Bottom of the lowest band, from local energies, in a one-dimensional lattice with a centre of inversion

A particle in the infinite continuum has H = −∇² + V, where

V = 0.4 C₁
C₁ = cos x

Here x is the position times the lattice's wave number b, and energies are in units of ħ²b²/2m. Bound the least energy E₀, which is measured from V's mean.

Bounds are rounded outwards (lower ones down, upper ones up). Percentages come from the printed numbers.

Term by term, V ≥ v = −(0.4×1) = −0.4. To improve on E₀ ≥ −0.4, write H = (∇ + ∇S)†·(∇ + ∇S) + ε, with S real and periodic. Here ε = V + ∇²S − |∇S|² is the local energy of exp(−S). The first term is nonnegative and annihilates exp(−S), so min ε ≤ E₀ ≤ max ε (Barta).

Build S from C₁. Each symmetrized wave C below has −∇²C = tC, so its coefficient in ∇Cᵢ·∇Cⱼ is that in CᵢCⱼ times (tᵢ + tⱼ − t)/2.

wave | t | size at most
C₁ | 1 | 1
C₂ = cos 2x | 4 | 1

C₁² = 1/2 + (1/2) C₂, so |∇C₁|² = 1/2 − (1/2) C₂

For S = s₁C₁, ε has mean −0.5 s₁², and its terms include C₁ times 0.4 − s₁.

The coefficient 0.4 would make ∇²S cancel V. Taking just that, S = 0.4 C₁ gives
ε = −0.08 + 0.08 C₂.
The waves add up to at most 0.08000 in size, so E₀ ≥ −0.1600.

Tuned for the true minimum, S = 0.31 C₁ gives
ε = −0.04805 + 0.09 C₁ + 0.04805 C₂.
Subdivision proves −0.1172 ≤ ε ≤ 0.091 everywhere.

Since min ε is concave in S, it can be maximized numerically, and then proved by subdivision. The listed waves join S in order of their terms' sizes in the last ε above. The shortfall is measured from the upper end of −0.07509821 ≤ E₀ ≤ −0.07509820, which Ritz's method and a Schur complement give in 59 fully symmetric functions (the ground state is positive, so it has that symmetry).

waves in S | rounded coefficient of C₁ | E₀ ≥ | relative shortfall | time
C₁ | 0.31 | −0.1172 | 56% | 5 ms
+ C₂ | 0.37 | −0.0839 | 12% | 5 ms
+ 2 more from the previous row's ε | 0.39 | −0.07540 | 0.40% | 7 ms
+ 4 more from the previous row's ε | 0.39 | −0.07509837 | 0.00023% | 8 ms

Add one wave to C₁ and optimize again. C₂ with a rounded coefficient of 0.013 gives E₀ ≥ −0.0839 (removing 79% of the shortfall).

Second-order perturbation theory gives −0.4²×(1/2)/1 ≈ −0.08000, which is provably too low, by about 6.5% of |E₀|.